Sums of squares for the gap of a 5-state chain with a matrix-product ground state

On an infinite chain with the states |0⟩, |1⟩, |2⟩, |3⟩, |4⟩, Ω has amplitudes ⋯A(s₁)A(s₂)⋯, where
A(0) = [[1,0,0], [0,1,0], [0,0,1]]
A(1) = [[1,0,0], [0,−1,0], [0,0,1]]
A(2) = [[0,0,1], [−1,0,0], [0,−1,0]]
A(3) = [[0,1,0], [0,0,−1], [−1,0,0]]
A(4) = [[0,1,0], [0,0,1], [1,0,0]]
In H = Σhᵢ, each h projects 2 adjacent sites on the kernel of their density matrix in Ω. Bound the bulk gap Δ.

All bounds are rounded outwards (lower ones down, upper ones up). The percentage width comes from the printed bounds, as does the percentage after “at least”, which is rounded down.

The entries of A(s₁)A(s₂) give the 2-site states that occur in Ω:
(1,1): |00⟩ + |01⟩ + |10⟩ + |11⟩ − |23⟩ + |24⟩ − |32⟩ − |42⟩
(1,2): |03⟩ + |04⟩ + |13⟩ + |14⟩ − |22⟩ + |30⟩ − |31⟩ + |40⟩ − |41⟩
(1,3): |02⟩ + |12⟩ + |20⟩ + |21⟩ − |33⟩ + |34⟩ − |43⟩ + |44⟩
(2,1): −|02⟩ + |12⟩ − |20⟩ − |21⟩ + |33⟩ − |34⟩ − |43⟩ + |44⟩
(2,2): |00⟩ − |01⟩ − |10⟩ + |11⟩ − |23⟩ − |24⟩ + |32⟩ − |42⟩
(2,3): −|03⟩ + |04⟩ + |13⟩ − |14⟩ − |22⟩ − |30⟩ − |31⟩ + |40⟩ + |41⟩
(3,1): −|03⟩ + |04⟩ − |13⟩ + |14⟩ + |22⟩ − |30⟩ − |31⟩ + |40⟩ + |41⟩
(3,2): −|02⟩ − |12⟩ − |20⟩ + |21⟩ − |33⟩ − |34⟩ + |43⟩ + |44⟩
(3,3): |00⟩ + |01⟩ + |10⟩ + |11⟩ + |23⟩ − |24⟩ − |32⟩ + |42⟩
They span 9 of 25 dimensions. Products of length 2 span all 3×3 matrices and 3 sites have exactly 9 zero-energy states. So on any longer stretch those differ only by their end indices, and Ω is the infinite chain's only one. The range of h, split into the parts P that it does not mix, is the orthogonal complement, spanned by these orthogonal vectors (squared norms in brackets):
P₁: φ₁ = |00⟩ − |11⟩ (2); φ₂ = |01⟩ − |10⟩ (2); φ₃ = |23⟩ − |42⟩ (2); φ₄ = |01⟩ + |10⟩ + 2|32⟩ (6); φ₅ = 3|00⟩ − 2|01⟩ − 2|10⟩ + 3|11⟩ + 3|23⟩ + 6|24⟩ + 2|32⟩ + 3|42⟩ (84)
P₂: φ₆ = |02⟩ − |20⟩ (2); φ₇ = |12⟩ + |43⟩ (2); φ₈ = |21⟩ + |33⟩ (2); φ₉ = |02⟩ + |20⟩ − 2|34⟩ (6); φ₁₀ = 2|02⟩ − 3|12⟩ + 2|20⟩ − 3|21⟩ + 3|33⟩ + 2|34⟩ + 3|43⟩ + 6|44⟩ (84)
P₃: φ₁₁ = |03⟩ − |30⟩ (2); φ₁₂ = |04⟩ + |31⟩ (2); φ₁₃ = |13⟩ + |22⟩ (2); φ₁₄ = |03⟩ + |30⟩ + 2|41⟩ (6); φ₁₅ = |04⟩ − |31⟩ − 2|40⟩ (6); φ₁₆ = 2|03⟩ + 2|04⟩ − 3|13⟩ − 6|14⟩ + 3|22⟩ + 2|30⟩ − 2|31⟩ + 2|40⟩ − 2|41⟩ (78)

The transfer map E(X) = ΣA(s)XA(s)ᵀ is [[2,2,1], [1,2,2], [2,1,2]] on X₁₁,X₂₂,X₃₃ and [[0,0,−1], [1,0,2], [0,−1,2]] on X₁₂,X₂₃,X₃₁ (likewise transposed). From (x − 1)²(x − 5)(x² − x + 1)³ = 0 its top eigenvalue is λ = 5, with left eigenvector L = diag(1, 1, 1) and right R = diag(1, 1, 1). The next in modulus is 1, so the correlation length is 0.621.

Upper bound. Superpose, with phases zˣ = e^(ikx), the states in which site x has B in place of A, where B(0) = 3e₁₃ + e₃₂, B(1) = 3e₁₃, B(2) = −2e₁₂, B(3) = −3e₁₁, B(4) = 3e₁₁ in matrix units eᵢⱼ. A term of H feels only the copies with B under it, and each φ contributes:
φ | N = ⟨φ|BA + zAB⟩ | tr(N†LNR)/‖φ‖²
φ₁ | (1+z)e₃₂ | 1 + cos k
φ₂ | (−1−z)e₃₂ | 1 + cos k
φ₃ | −e₁₃ + 3ze₂₁ + 2ze₃₂ | 7
φ₄ | 6ze₁₃ + (−1+5z)e₃₂ | 31/3 − (5/3) cos k
φ₅ | (3+6z)e₁₃ − 9ze₂₁ + (5−z)e₃₂ | 38/21 + (13/42) cos k
φ₆ | (−1−3z)e₁₂ + 3ze₂₃ − e₃₁ | 10 + 3 cos k
φ₇ | −2ze₁₂ − 3ze₃₁ | 13/2
φ₈ | −e₁₂ − 3ze₂₃ + 3ze₃₁ | 19/2
φ₉ | (1−z)e₁₂ − 3ze₂₃ + (−1+6z)e₃₁ | 8 − (7/3) cos k
φ₁₀ | (5+4z)e₁₂ + 3ze₂₃ + (−2+12z)e₃₁ | 33/14 − (2/21) cos k
φ₁₁ | −3ze₁₁ + ze₂₂ + (−1+3z)e₃₃ | 10 − 3 cos k
φ₁₂ | 3ze₁₁ + (1−3z)e₃₃ | 19/2 − 3 cos k
φ₁₃ | (−1−3z)e₁₁ + 2ze₂₂ | 7 + 3 cos k
φ₁₄ | −3ze₁₁ − ze₂₂ + (−1+3z)e₃₃ | 10/3 − cos k
φ₁₅ | 3ze₁₁ − 2ze₂₂ + (1−3z)e₃₃ | 23/6 − cos k
φ₁₆ | (−3−9z)e₁₁ + 6ze₂₂ | 21/13 + (9/13) cos k
The sum 7237/78 − (563/182) cos k, over λ²tr(LR) = 75, is the energy per site: 4897/4095 at k = 0. Copies 0,1,2,3 sites apart overlap by 41/15, 83/75, 134/375, 116/1875, and the Fourier sum of all overlaps is the squared norm per site, 1217/210. So Δ ≤ 0.207. The single mode Σₓe^(ikx)(Oₓ − ⟨O⟩)Ω with O = |4⟩⟨0| and k = 0 gives 0.852. Optimizing B on 1, 2, 3 sites (36, 180, 900 parameters, 7 s) gives Δ ≤ 0.190, 0.171, 0.169 at k = 0.

Lower bounds. Let εₘ be the least nonzero level of m consecutive terms with open ends. Terms more than 1 apart commute, so their products are ≥ 0, and ‖h‖ ≤ 1. Squaring the block and adding its translates, as Knabe did, then gives Δ ≥ (mεₘ − 1)/(m − 1), which no length below makes positive. More flexibly, a semidefinite program makes Σᵢⱼhᵢhⱼ/(m − |i − j|) − γΣhᵢ/m + Y⊗1 − 1⊗Y ≥ 0 on the block, where Y acts on the excited states of m − 1 terms, within each class of strings that they connect. Over all translates Y cancels and only distant products are missing, so H² ≥ γH and Δ ≥ γ.
m | largest matrix | εₘ ≥ | unknowns in Y | γ | seconds
2 | 42 | 0.1236 | 51 | fails (≈ −0.33) | 0.06
3 | 209 | 0.1260 | 2301 | 0.143 | 7

What mattered at m = 3. Each version of that inequality is limited by a worst block state (uncertified), whose products at distance 0, 1, … add up to about the best γ, in units of its energy. With Y = 0 it has 9, 52, 39% of its energy on successive terms, whereas Y forces equal shares.
version | % of its energy in the leading parts of h | products by distance | γ
Y = 0 | P₂: 48, P₁: 26, P₃: 26 | 1.000, −1.322, 0.056 | none
no products beyond distance 1 | P₂: 39, P₃: 33, P₁: 28 | 1.000, −1.070 | none
full | P₂: 45, P₃: 28, P₁: 27 | 1.000, −0.930, 0.074 | 0.143
The best trial state puts 26, 45, 29% of its energy in P₁, P₂, P₃.

So 0.143 ≤ Δ ≤ 0.169, a width of 15% of the upper bound. The level ε₃ ≤ 0.1261, with 12, 53, 35% of its energy on successive terms, lies at least 11% below Δ: the ends put it inside the bulk gap. A ring of 6 sites has gap 0.169 (uncertified).